A moment bootstrap for the ionic Hubbard model on the edge-centred cubic lattice at n = 1

Spin-½ electrons move on an infinite three-dimensional lattice with sites A, B, C and D in each cell. Each cell's bonds, with the far end's cell offset in brackets, are A–B, A–C, A–D, B–A(1,0,0), C–A(0,1,0), D–A(0,0,1). Coordination numbers are 6 for A, and 2 for B, C and D.

  H = −Σ_bonds t T_ij + Σ_sites [(U/2) q_i² + ε q_i],

with T_ij = Σ_σ (c†_iσ c_jσ + h.c.) and q_i = n_i − 1. Here t = 1 and U = 4; ε = 1 on A; ε = −1 on B, C and D. There is n = 1 electron per site, and e is the ground-state energy per site. Which families of operators raise the lower bound on e most?

Bounds on e are rounded outwards (lower ones down, upper ones up). Gaps and percentages come from the rounded bounds.

For any operators O_a, the matrix ⟨O_a† O_b⟩ is positive semidefinite. The expectation values (moments) of a ground state averaged over the symmetries of H obey this. So the least energy of all symmetric moments that do, and that have the given density, is a lower bound, which a sum of squares certifies. Sites are named by position, so B100 is site B of cell (1,0,0). The equations of motion
  [c↑(A111), H] = −[c↑(B011) + c↑(C101) + c↑(D110) + c↑(B111) + c↑(C111) + c↑(D111)] + c↑(A111) + 4(n↓(A111) − ½) c↑(A111),
  [c↑(B000), H] = −[c↑(A000) + c↑(B000) + c↑(A100)] + 4(n↓(B000) − ½) c↑(B000)
suggest which O to try.

Positive density matrices on single bonds, kept throughout, give e ≥ −2.1623. At that optimum the amplitudes g = ⟨c†_i↑ c_j↑⟩ around site A have Σg² = 6 × 0.4743² ≈ 1.350, above Pauli's limit ⟨n↑⟩(1 − ⟨n↑⟩) = 0.500 × 0.500 ≈ 0.250. Operators are taken from windows: those of radius 0 to 3, counted in bonds, around the site A000 hold 1, 7, 13 and 43 sites. Taking as O every c_i and c†_i in the largest window gives −1.1169. That optimum has Σg² = 6 × 0.1995² ≈ 0.239. The site is empty, spin up, spin down or doubly occupied with probabilities 0.0486, 0.46795, 0.46795 and 0.0155, for which Cauchy–Schwarz allows 0.46795(√0.0486 + √0.0155)² ≈ 0.056, so no state has these moments. Adding b_iσ = (2n_i,−σ − 1)c_iσ gives −0.8496. With windows of radius 0, 1, 2 and 3 this bound is −2.1623, −0.9253, −0.8786 and −0.8496.

Upper bounds come from trial states. Uncorrelated sites, filled at random so as to minimize just the on-site terms, have energy 0. A Hartree–Fock state (local spins up to 0.41, a net spin of 0.25 per site) gives e ≤ −0.6753. Separate rods holding 5/6 of the bonds, in matrix-product states of bond dimension 50, give e ≤ −0.5935. A gap is the distance from a lower bound to −0.6753, relative to the energy 0.6753 gained over the uncorrelated sites.

Each round now tries every remaining family and keeps the best. One-site operators fill the window of radius 3, and the others that of radius 2, which has 12 bonds. Here a pair i, j is a bond; a triple i, j, k is any three connected sites; l is two bonds from i; S is the spin. Adjoints and all spin components are included. The 4-site ρ is the density matrix of the sites A000 B000 C000 D000. A ground state also has ⟨[H, O]⟩ = 0, which is tried for number-conserving O of low degree whose equation needs no new moments. Each entry is the rise of the rounded lower bound, in percent of the distance 0.1743 from −0.8496 to the upper bound, and 0 stands for anything under 0.05.
family | new moments at first | round 1 | round 2 | round 3 | round 4 | round 5 | round 6
{n_i, n_i², S_i, c†_i c_j} | 198 | 0 | 0 | 0.1 | 0.1 | 0.1 | 0.1
{c_i c_i, c_i c_j} | 60 | 0 | 0 | 0 | 0 | 0.2 | 0.2
q_i c_j | 106 | 7.1 | 0.6 | 0.5 | kept | kept | kept
S_i c_j | 120 | 52.2 | kept | kept | kept | kept | kept
c†_i c_j c_j | 106 | 2.1 | 0.2 | 0.3 | 1.0 | kept | kept
S_i S_j | 18 | 0 | 0 | 0 | 0 | 0 | 0
q_i q_j c_k | 435 | 0 | 0 | 0 | 0.3 | 0.2 | 0.1
c_i c_j c_k | 96 | 0 | 0 | 0 | 0 | 0 | 0
S_i c_l | 183 | 19.4 | 7.6 | kept | kept | kept | kept
4-site ρ | 195 | 0.2 | 4.7 | 0.2 | 0.2 | 0.1 | 0.1
⟨[H, O]⟩ = 0 | 0 | 0.3 | 0 | 0.3 | 0.3 | 1.1 | kept
Once S_i c_j is in, the gain from 4-site ρ grows from 0.2% to 4.7%. Once c†_i c_j c_j is in, the gain from ⟨[H, O]⟩ = 0 grows from 0.3% to 1.1%. Most of what q_i c_j offered in round 1 is also supplied by S_i c_j.

In the ladder each row adds to those above it. The last columns are some uncertified means at one optimum. Sums and limits use their unrounded values.
added | moments | largest matrix | seconds for this solve alone | lower bound | gap | q_i² on A | q_i² on B, C and D | q_i on B, C and D | T_ij | S_i·S_j | Σg² | its Cauchy–Schwarz limit
bonds only | 14 | 4 | <0.1 | −2.1623 | 220% | 0.342 | 0.342 | 0.000 | 1.897 | −0.494 | 1.350 | 0.225
c_i | 40 | 43 | <0.1 | −1.1169 | 65% | 0.064 | 0.043 | 0.011 | 0.798 | −0.701 | 0.239 | 0.056
b_i | 101 | 86 | 0.2 | −0.8496 | 26% | 0.355 | 0.114 | 0.062 | 0.737 | −0.398 | 0.204 | 0.212
S_i c_j | 221 | 110 | 0.7 | −0.7586 | 12% | 0.347 | 0.145 | 0.062 | 0.705 | −0.181 | 0.186 | 0.209
S_i c_l | 447 | 152 | 2 | −0.7454 | 10% | 0.355 | 0.154 | 0.064 | 0.706 | −0.151 | 0.187 | 0.211
q_i c_j | 605 | 176 | 4 | −0.7446 | 10% | 0.355 | 0.155 | 0.063 | 0.706 | −0.151 | 0.187 | 0.211
c†_i c_j c_j | 784 | 200 | 7 | −0.7428 | 10% | 0.356 | 0.156 | 0.063 | 0.706 | −0.149 | 0.187 | 0.212
⟨[H, O]⟩ = 0 | 784 | 200 | 7 | −0.7408 | 9.7% | 0.372 | 0.154 | 0.065 | 0.706 | −0.149 | 0.187 | 0.216
{c_i c_i, c_i c_j} | 832 | 200 | 4 | −0.7405 | 9.7% | 0.372 | 0.154 | 0.065 | 0.706 | −0.149 | 0.187 | 0.216
all the others at once | 1781 | 263 | 24 | −0.7400 | 9.6% | 0.372 | 0.154 | 0.065 | 0.706 | −0.149 | 0.187 | 0.216
A spin with six neighbours has Σ_j S_i·S_j ≥ −2. In the row 'b_i', site A holds a spin with probability 0.646, which allows −1.292, yet the sum is −2.390. The later rows respect this to 0.01 at that site.

From the bound −0.7405 after round 6, leaving out c_i costs 0.0856; S_i c_j costs 0.0452; b_i costs 0.0191; S_i c_l costs 0.0132; c†_i c_j c_j costs 0.0036; q_i c_j costs 0.0024; ⟨[H, O]⟩ = 0 costs 0.0020; {c_i c_i, c_i c_j} costs 0.0003.

The gap 0.0647 of the best bound splits among the terms of H by the difference of their uncertified means:
term | coefficient per site | mean in the bound | in the best trial state | part of the gap
q_i² on A | 0.5 | 0.3719 | 0.4266 | 0.0274
q_i on A | 0.25 | −0.1957 | −0.2075 | −0.0030
q_i² on B, C and D | 1.5 | 0.1542 | 0.1728 | 0.0279
q_i on B, C and D | −0.75 | 0.0652 | 0.0692 | −0.0030
T_ij | −1.5 | 0.7062 | 0.6961 | 0.0152
These approximate parts add up to 0.0645.

Result: −0.7400 ≤ e ≤ −0.6753, a gap of 9.6%.